A wire network of seven cells at flux 1/6 per square

· · 1 · 2 ·
3 4 4 4 4 5
6 6 7 7 · ·
· 6 · · · ·

Equal digits mark the unit squares of one cell, and thin wires follow the cells' outlines. With f = 1/6 flux quanta per square, bound the lowest eigenvalue λ of (−i d/ds − a)², where a is the vector potential along a wire and junctions are Kirchhoff. In a superconductor, λ sets the Little–Parks shift of Tc.

Bounds are rounded outwards (lower ones down, upper ones up). Percentages come from the printed bounds.

From the picture's lower left corner, the junctions are at A(1, 3), B(2, 3), C(3, 3), D(4, 3), E(5, 3), F(0, 2), G(1, 2), H(2, 2), I(4, 2), J(5, 2), K(2, 1). A ring of length P whose flux is δ from an integer costs at least (2πδ/P)². Share out each wire's kinetic energy among rings:

cells enclosed | wires | P | flux | level | share | share×level ≥
1 | BC BC′ | 4 | 1/6 | π²/144 | 2/5 | 0.0274
2 | DE DE′ | 4 | 1/6 | π²/144 | 2/5 | 0.0274
3 | AF AG FG | 4 | 1/6 | π²/144 | 2/5 | 0.0274
4 | AB AG BC CD DE EJ GH HI IJ | 10 | 2/3 | π²/225 | 2/5 | 0.0175
5 | EJ EJ′ | 4 | 1/6 | π²/144 | 2/5 | 0.0274
6 | FG FK GH HK | 8 | 1/2 | π²/64 | 1/5 | 0.0308
7 | HI HK IK | 6 | 1/3 | π²/81 | 1/5 | 0.0243
3, 4, 5, 6 | AB AF BC CD DE EJ′ FK HI HK IJ | 18 | 3/2 | π²/324 | 1/5 | 0.0060
1, 2, 3, 4, 7 | AB AF BC′ CD DE′ EJ FG GH HK IJ IK | 18 | 3/2 | π²/324 | 1/5 | 0.0060
1, 2, 4, 5, 7 | AB AG BC′ CD DE′ EJ′ GH HK IJ IK | 18 | 3/2 | π²/324 | 1/5 | 0.0060

No wire's shares may exceed 1 in all, and each wire collects share×level from every ring through it. The phase θ is for later.

wire | cells beside it | ℓ | θ = 2πf∫x dy | share used | cost per probability
AB | 4 | 1 | 0 | 1 | 0.0175 + 0.0060 + 0.0060 + 0.0060 = 0.0355
AF | 3 | 2 | 0 | 4/5 | 0.0274 + 0.0060 + 0.0060 = 0.0394
AG | 3, 4 | 1 | −π/3 | 1 | 0.0274 + 0.0175 + 0.0060 = 0.0509
BC | 1, 4 | 1 | 0 | 1 | 0.0274 + 0.0175 + 0.0060 = 0.0509
BC′ | 1 | 3 | −π/3 | 4/5 | 0.0274 + 0.0060 + 0.0060 = 0.0394
CD | 4 | 1 | 0 | 1 | 0.0175 + 0.0060 + 0.0060 + 0.0060 = 0.0355
DE | 2, 4 | 1 | 0 | 1 | 0.0274 + 0.0175 + 0.0060 = 0.0509
DE′ | 2 | 3 | −π/3 | 4/5 | 0.0274 + 0.0060 + 0.0060 = 0.0394
EJ | 4, 5 | 1 | −5π/3 | 1 | 0.0175 + 0.0274 + 0.0060 = 0.0509
EJ′ | 5 | 3 | −2π | 4/5 | 0.0274 + 0.0060 + 0.0060 = 0.0394
FG | 3, 6 | 1 | 0 | 4/5 | 0.0274 + 0.0308 + 0.0060 = 0.0642
FK | 6 | 5 | π/3 | 2/5 | 0.0308 + 0.0060 = 0.0368
GH | 4, 6 | 1 | 0 | 1 | 0.0175 + 0.0308 + 0.0060 + 0.0060 = 0.0603
HI | 4, 7 | 2 | 0 | 4/5 | 0.0175 + 0.0243 + 0.0060 = 0.0478
HK | 6, 7 | 1 | −2π/3 | 1 | 0.0308 + 0.0243 + 0.0060 + 0.0060 + 0.0060 = 0.0731
IJ | 4 | 1 | 0 | 1 | 0.0175 + 0.0060 + 0.0060 + 0.0060 = 0.0355
IK | 7 | 3 | −4π/3 | 3/5 | 0.0243 + 0.0060 + 0.0060 = 0.0363

The cheapest wire bounds the whole, so λ ≥ 0.0355, set by AB, CD and IJ. From above, London's trial state has constant modulus. If its phase winds (0, 0, 0, 1, 0, 1, 0) times around the cells, its loop currents 2πj obey Kirchhoff's equations, with lengths as resistances and winding − flux as the source:

4j₁ − j₄ = −1/6
4j₂ − j₄ = −1/6
4j₃ − j₄ − j₆ = −1/6
−j₁ − j₂ − j₃ + 10j₄ − j₅ − j₆ − 2j₇ = 1 − 2/3
−j₄ + 4j₅ = −1/6
−j₃ − j₄ + 8j₆ − j₇ = 1 − 1/2
−2j₄ − j₆ + 6j₇ = −1/3

Thus j ≈ (−0.037304, −0.037304, −0.023115, 0.017451, −0.037304, 0.056757, −0.040279), and Σj×(right side) ≈ 0.070126. Times 4π², over the total length 31, this gives λ ≤ 0.08931. The windings (0, 0, 0, 1, 0, 0, 0) give the next-lowest value, 0.1197.

Solving on each wire gives an exact count. The levels below k² number Σ⌊kℓ/π⌋ plus the negative pivots of the Hermitian matrix with diagonal Σ cot kℓ and off-diagonals −Σexp(iθ)/sin kℓ.

Here every kℓ is below π, so only the pivots count.

k | pivots, A to K | count
0.2826 | 8.46, 6.25, 4.66, 5.01, 4.78, 4.53, 3.80, 5.08, 5.22, 0.587, 0.0013 | 0
0.2827 | 8.46, 6.25, 4.66, 5.01, 4.77, 4.53, 3.79, 5.07, 5.21, 0.583, −0.018 | 1

The count gives 0.079862 ≤ λ ≤ 0.079920. The rings reach 44% of that upper bound, and London's exceeds it by 12%.

The three methods at this and other fields:

flux f | rings' bound, best shares | λ | London's bound | windings
1/12 | 0.0248 | 0.0550 to 0.0551 | 0.0642 | (0, 0, 0, 1, 0, 0, 0)
1/6 | 0.0364 | 0.079862 to 0.079920 | 0.0894 | (0, 0, 0, 1, 0, 1, 0)
1/4 | 0.0424 | 0.117 to 0.118 | 0.146 | (0, 0, 0, 1, 0, 1, 1)
1/3 | 0.0290 | 0.112 to 0.113 | 0.196 | (0, 0, 0, 2, 0, 1, 1)
5/12 | 0.0356 | 0.112 to 0.113 | 0.247 | (0, 0, 0, 2, 0, 1, 1)
1/2 | 0.0479 | 0.119 to 0.120 | 0.343 | (0, 0, 1, 2, 1, 1, 1)